Which solvable potential comes closest to a Coulomb, logarithmic and linear potential for bottom–charm mesons?

In the continuum in three dimensions, H = −0.4∇² + V(r), in GeV and GeV⁻¹, for a reduced mass of 1.25, with V(r) = −0.25/r + 0.4 ln r + 0.1r. With n radial nodes, bound the levels (n = 0, ℓ = 1), (n = 1, ℓ = 0), (n = 1, ℓ = 1) and (n = 2, ℓ = 0) by pointwise comparison with solvable potentials. Errors, in brackets, are relative to the kinetic energy.

Bounds are rounded outwards (lower ones down, upper ones up). Errors and the gap come from the printed numbers.

Let U be V plus the centrifugal term. If U − W ≥ c everywhere, min–max puts each level above c plus W's level, and U − W ≤ c puts it below. Each c is proved in interval arithmetic, for rounded parameters. Only some of the forms tried are listed. On each side the last is the best, leaving aside any that barely improves on a simpler one. Errors are measured from the middle of the node count's interval.

For n = 0, ℓ = 1, U = −0.25/r + 0.4 ln r + 0.1r + 0.8/r², and a validated node count gives 0.83270 < E < 0.83271, with a kinetic energy near 0.382.
- The Coulomb form, W = 0.4[s(s − 1)/r² − b/r], has the level 0.4[−b²/(2n + 2s)²]. With s = 2 and b = 3.84: W = 0.8/r² − 1.536/r and U − W ≥ 1.1191, tightest at r ≈ 2.1. Adding 0.4[−(3.84/4)²] ≈ −0.3686 gives E ≥ 0.750 (22%).
- The Pöschl–Teller form, W = 0.4[α²s(s − 1)/sinh²(αr) − α²b(b + 1) sech²(αr)], has the level 0.4[−α²(b − s − 2n)²] if b > s + 2n. With α = 0.32, s = 1.68 and b = 4.75: W = 0.046792704/sinh²(0.32r) − 1.11872 sech²(0.32r) and U − W ≥ 1.206, tightest at r ≈ 1.3 and 3.1. Adding 0.4[−(0.32·3.07)²] ≈ −0.38604 gives E ≥ 0.819 (3.6%).
- From below, the search found no gain from moving s away from 2 in the Coulomb form.
- The oscillator form, W = 0.4[s(s − 1)/r² + b²r²], has the level 0.4[b(4n + 2s + 1)]. With s = 2 and b = 0.377: W = 0.8/r² + 0.0568516r² and U − W ≤ 0.1618, tightest at r ≈ 2.6. Adding 0.4[0.377·5] ≈ 0.7540 gives E ≤ 0.916 (22%).
- The trigonometric Rosen–Morse form, W = 0.4[s(s − 1)α²/sin²(αr) − bα cot(αr)], has the level 0.4[−b²/(2n + 2s)² + α²(n + s)²] inside a wall at π/α. With α = 0.39, s = 2.36 and b = 3.85: W = 0.195272064/sin²(0.39r) − 0.6006 cot(0.39r) and U − W ≤ 0.76923, tightest at r ≈ 1.3 and 3.1. Adding 0.4[0.9204² − (3.85/4.72)²] ≈ 0.07272 gives E ≤ 0.8420 (2.4%).
- From above, the search found no gain from moving s away from 2 in the oscillator form.
The gap is 6.0%. This is how far the two best curves lie from U:
r | 0.89 | 1.5 | 2.3 | 3.4 | 4.6
probability inside r | 2% | 15% | 48% | 85% | 98%
Pöschl–Teller, below | 0.0366 | 0.0028 | 0.0067 | 0.0018 | 0.0495
trigonometric Rosen–Morse, above | 0.0250 | 0.0018 | 0.0037 | 0.0015 | 0.0570

For n = 1, ℓ = 0, U = −0.25/r + 0.4 ln r + 0.1r, and a validated node count gives 0.9906 < E < 0.9907, with a kinetic energy near 0.419.
- Coulomb, with s = 1 and b = 3.8: W = −1.52/r and U − W ≥ 1.1115, tightest at r ≈ 2.1. Adding 0.4[−(3.8/4)²] ≈ −0.3610 gives E ≥ 0.750 (57%).
- Pöschl–Teller, with α = 0.43, s = 0.76 and b = 4.21: W = −0.013490304/sinh²(0.43r) − 1.622246036 sech²(0.43r) and U − W ≥ 1.0729, tightest at r ≈ 0.38 and 3.4. Adding 0.4[−(0.43·1.45)²] ≈ −0.1555 gives E ≥ 0.917 (18%).
- Oscillator, with s = 1 and b = 0.292: W = 0.0341056r² and U − W ≤ 0.362, tightest at r ≈ 3.5. Adding 0.4[0.292·7] ≈ 0.8176 gives E ≤ 1.180 (45%).
- Trigonometric Rosen–Morse, with α = 0.43, s = 1.36 and b = 2.91: W = 0.036210816/sin²(0.43r) − 0.50052 cot(0.43r) and U − W ≤ 0.7804, tightest at r ≈ 0.58 and 3.9. Adding 0.4[1.0148² − (2.91/4.72)²] ≈ 0.2599 gives E ≤ 1.041 (12%).

For n = 1, ℓ = 1, U = −0.25/r + 0.4 ln r + 0.1r + 0.8/r², and a validated node count gives 1.2530 < E < 1.2531, with a kinetic energy near 0.441.
- Coulomb, with s = 2 and b = 5.95: W = 0.8/r² − 2.38/r and U − W ≥ 1.4493, tightest at r ≈ 3.0. Adding 0.4[−(5.95/6)²] ≈ −0.3934 gives E ≥ 1.055 (45%).
- Pöschl–Teller, with α = 0.23, s = 1.63 and b = 7.74: W = 0.021729204/sinh²(0.23r) − 1.431423216 sech²(0.23r) and U − W ≥ 1.5888, tightest at r ≈ 1.2 and 4.9. Adding 0.4[−(0.23·4.11)²] ≈ −0.3574 gives E ≥ 1.231 (5.0%).
- Oscillator, with s = 2 and b = 0.245: W = 0.8/r² + 0.02401r² and U − W ≤ 0.5114, tightest at r ≈ 4.3. Adding 0.4[0.245·9] ≈ 0.8820 gives E ≤ 1.394 (32%).
- Trigonometric Rosen–Morse, with α = 0.3, s = 2.55 and b = 5.12: W = 0.14229/sin²(0.3r) − 0.6144 cot(0.3r) and U − W ≤ 1.0266, tightest at r ≈ 1.3 and 4.9. Adding 0.4[1.065² − (5.12/7.1)²] ≈ 0.2457 gives E ≤ 1.273 (4.5%).

For n = 2, ℓ = 0, U = −0.25/r + 0.4 ln r + 0.1r, and a validated node count gives 1.3784 < E < 1.3785, with a kinetic energy near 0.475.
- Coulomb, with s = 1 and b = 5.95: W = −2.38/r and U − W ≥ 1.4493, tightest at r ≈ 3.0. Adding 0.4[−(5.95/6)²] ≈ −0.3934 gives E ≥ 1.055 (68%).
- Pöschl–Teller, with α = 0.29, s = 0.7 and b = 7.1: W = −0.0070644/sinh²(0.29r) − 1.9346364 sech²(0.29r) and U − W ≥ 1.4773, tightest at r ≈ 0.41 and 5.1. Adding 0.4[−(0.29·2.4)²] ≈ −0.1938 gives E ≥ 1.283 (20%).
- Oscillator, with s = 1 and b = 0.215: W = 0.01849r² and U − W ≤ 0.6318, tightest at r ≈ 5.1. Adding 0.4[0.215·11] ≈ 0.9460 gives E ≤ 1.578 (42%).
- Trigonometric Rosen–Morse, with α = 0.32, s = 1.56 and b = 3.93: W = 0.035782656/sin²(0.32r) − 0.50304 cot(0.32r) and U − W ≤ 1.054, tightest at r ≈ 0.68 and 5.7. Adding 0.4[1.1392² − (3.93/7.12)²] ≈ 0.3972 gives E ≤ 1.452 (15%).

By these comparisons, the step from (n = 0, ℓ = 1) up to (n = 1, ℓ = 0) is between 0.07 and 0.23, which proves their order.